Casimir inequalities for the spin-1 Heisenberg ladder with staggered dimerization

Each cell n ∈ ℤ has spins aₙ and bₙ of length 1 (ħ = 1), and

H = Σₙ [4 bₙ·aₙ₊₁ − 4 aₙ·bₙ₊₁ + aₙ·bₙ].

Bound the ground-state energy per cell, e, in exact rationals by adding angular momenta.

Bounds and percentage ranges are rounded outwards (lower ends down, upper ends up), but a fraction's decimal after ≈ is rounded to the nearest. The gap and percentages come from the printed bounds.

Averaged over n, let x = ⟨bₙ·aₙ₊₁⟩, y = ⟨aₙ·bₙ₊₁⟩ and z = ⟨aₙ·bₙ⟩, so that e = 4x − 4y + z. A block here is two groups of spins, with one coupling inside each and one between them. The pairs in a group of total length A add up to [A(A + 1) − Σs(s + 1)]/2, and groups of lengths A ≥ B have a scalar product in [−B(A + 1), AB]. A block's lowest level, averaged over its images under the lattice's symmetries, is a linear inequality on the means, and a linear program combines these.

Single bonds give x ≥ −2, y ≤ 1 and z ≥ −2, so e ≥ −8 − 4 − 2 = −14.

Blocks of three spins:
- b₁·(a₁ + a₂) ≥ −1×(2 + 1), so x + z ≥ −3 (the last optimum had −4).
Then e = 3x + (x + z) − 4y ≥ −6 − 3 − 4 = −13. An optimal point is x = −2, y = 1, z = −1. Such blocks of four, five or six gain nothing in x, y and z alone.

Bring in the uncoupled p = ⟨aₙ·aₙ₊₁ + bₙ·bₙ₊₁⟩/2, which must cancel in the end:
- With b₁ + a₂ of length 0, 1 or 2, a₁·(b₁ + a₂) + 2 b₁·a₂ is at least 0 − 4 = −4, −2 − 2 = −4 or −3 + 2 = −1, so 2x + z + p ≥ −4.
- With a₁ + b₁ of length 0, 1 or 2, −2 b₂·(a₁ + b₁) + a₁·b₁ is at least 0 − 2 = −2, −2 − 1 = −3 or −4 + 1 = −3, so −2y + z − 2p ≥ −3.
Then e = (8/3)x + (2/3)(2x + z + p) − (10/3)y + (1/3)(−2y + z − 2p) ≥ −16/3 − 8/3 − 10/3 − 1 = −37/3 ≈ −12.3333. An optimal point is x = −2, y = 1, z = −1/3, p = 1/3.

All two-group blocks of up to six among seven consecutive spins (ordered a₁, b₁, a₂, …), with 9 unknowns, give e ≥ −209/17 ≈ −12.2941 from 5 inequalities, a separate certificate that is not printed. The uncoupled p was picked with hindsight, by trying subsets of the means in this program's certificate.

From above, take products of blocks in which two groups at full length are coupled to their least total spin. The projection theorem gives the moments, and a bond between blocks has their product. Periods of 1, 2, 3 and 4 cells were searched.
- Single spins, repeated every four cells: point a₁, b₁, b₂, a₄ up and a₂, a₃, b₃, b₄ down. Then x = −1, y = 1 and z = (2×1 − 2×1)/4 = 0, so e ≤ −8.
- Pairs: nothing lower was found.
- Up to five spins: nothing lower was found.

Numerically, locally translation-invariant density matrices on 7 spins certify e ≥ −10.623 (0.4 s for the best cluster tried), and a matrix-product state of bond dimension 32 certifies e ≤ −9.951 (3 s). The gap between the rational bounds −209/17 (from all two-group blocks) and −8 is 4.29, about 43% of |e| ≈ 9.951. By the numerical bounds, the rational lower bound's own error is 38 to 55% of that gap.

The matrix-product state has x = −1.7061, y = 0.7557, z = −0.1039 and p = 0.0576 (uncertified). Its excess over −37/3, which includes its own error, is the sum of each inequality's slack times its multiplier:

inequality | slack | multiplier | product
x ≥ −2 | 0.2939 | 8/3 | 0.7837
2x + z + p ≥ −4 | 0.5415 | 2/3 | 0.3610
y ≤ 1 | 0.2443 | 10/3 | 0.8143
−2y + z − 2p ≥ −3 | 1.2695 | 1/3 | 0.4232

These products, from the rounded means, add up to 2.3822.

With coupling J on the z bonds, e = 4x − 4y + Jz. Leaving out the uncoupled pairs, the inequalities above give:

J | optimal x, y, z | e ≥
0 to 4 | −2, 1, −1 | −12 − J
4 to 16 | −1, 1, −2 | −8 − 2J